A ring of 24 squares around 1/2 of a flux quantum

· A B C · ·
· D E F G H
I J ○ ○ K L
M N ○ O P Q
R ○ ○ S T ·
U V W X · ·

A flux f = 1/2 threads the hole ○, and the lettered unit squares are field-free, with Neumann walls. Bound the lowest eigenvalue λ₁ of the continuum magnetic Laplacian.

Bounds, including those on the difference between two levels, are rounded outwards (lower ones down, upper ones up). Gaps and that difference come from the printed bounds.

For an upper bound, let ψ have constant modulus, and let its phase change only across the strips from the hole to the outside: R, V and W of length 1; BE, CF, IJ, KL, MN and ST of length 2; OPQ and OSX of length 3; ADJN of length 4. They cross at right angles in J, N, O and S, and add like resistors, to Σ1/length = 83/12, so λ₁ ≤ π²/(24×83/12) ≤ 0.0595.

From below, split ψ into its means on the squares and a remainder, which costs at least π². That gives 1/λ₁ ≤ 1/a + 1/π², where a is the lowest level of the squares' graph Laplacian, with the phase π on UV. Less 0.0249, that matrix has these Gaussian pivots:

square | neighbours | diagonal | pivot
A | B D | 1.9751 | 1.975
B | A C E | 2.9751 | 2.469
C | B F | 1.9751 | 1.570
D | A E J | 2.9751 | 2.338
E | B D F | 2.9751 | 1.789
F | C E G | 2.9751 | 1.345
G | F H K | 2.9751 | 2.231
H | G L | 1.9751 | 1.527
I | J M | 1.9751 | 1.975
J | D I N | 2.9751 | 1.659
K | G L P | 2.9751 | 2.372
L | H K Q | 2.9751 | 1.596
M | I N R | 2.9751 | 2.310
N | J M | 1.9751 | 0.610
O | P S | 1.9751 | 1.975
P | K O Q T | 3.9751 | 2.833
Q | L P | 1.9751 | 0.673
R | M U | 1.9751 | 0.961
S | O T X | 2.9751 | 2.282
T | P S | 1.9751 | 0.425
U | R V | 1.9751 | 0.803
V | U W | 1.9751 | 0.730
W | V X | 1.9751 | 0.605
X | S W | 1.9751 | 0.0047

All 24 are positive, so a > 0.0249 and λ₁ ≥ 0.0248. On Crouzeix–Raviart triangles of diameter h:

h | edges | Liu's bound | linear Ritz | gap/Ritz | time
1 | 162 | 0.0279 | 0.0346 | 19% | 20 ms
1/2 | 612 | 0.0295 | 0.0322 | 8.4% | 50 ms
1/4 | 2376 | 0.0302 | 0.0314 | 3.8% | 90 ms
1/8 | 9360 | 0.03055 | 0.03098 | 1.4% | 0.3 s

Given Liu's bound on a higher level, Lehmann–Goerisch with quartic elements encloses two.

f | graph bound | given | λ₁ | λ₂ | strips' bound
1/16 | 0.000505 | λ₃ ≥ 0.198 | 0.0006270 to 0.0006271 | 0.1361 to 0.1362 | π²/10624 ≤ 0.000929
1/8 | 0.00201 | λ₃ ≥ 0.214 | 0.002501 to 0.002502 | 0.1232 to 0.1233 | π²/2656 ≤ 0.00372
1/4 | 0.00798 | λ₃ ≥ 0.255 | 0.009884 to 0.009885 | 0.09430 to 0.09431 | π²/664 ≤ 0.0149
3/8 | 0.0172 | λ₃ ≥ 0.299 | 0.02141 to 0.02142 | 0.06873 to 0.06874 | 9π²/2656 ≤ 0.0335
7/16 | 0.0222 | λ₃ ≥ 0.319 | 0.02756 to 0.02757 | 0.05900 to 0.05901 | 49π²/10624 ≤ 0.0456
1/2 | 0.0248 | λ₃ ≥ 0.328 | 0.03075 to 0.03076 | 0.05461 to 0.05462 | π²/166 ≤ 0.0595

At f = 1/2 they avoid crossing by 0.0238 to 0.0239, and the lower quartic state has these probabilities, in percent and uncertified:

  · 5.7 6.1 6.4   ·   ·
  · 5.0 5.8 6.3 6.5 6.6
3.0 3.6   ○   ○ 6.1 6.3
2.0 2.6   ○ 4.7 5.3 5.9
0.7   ○   ○ 3.6 4.5   ·
0.1 0.1 0.9 2.2   ·   ·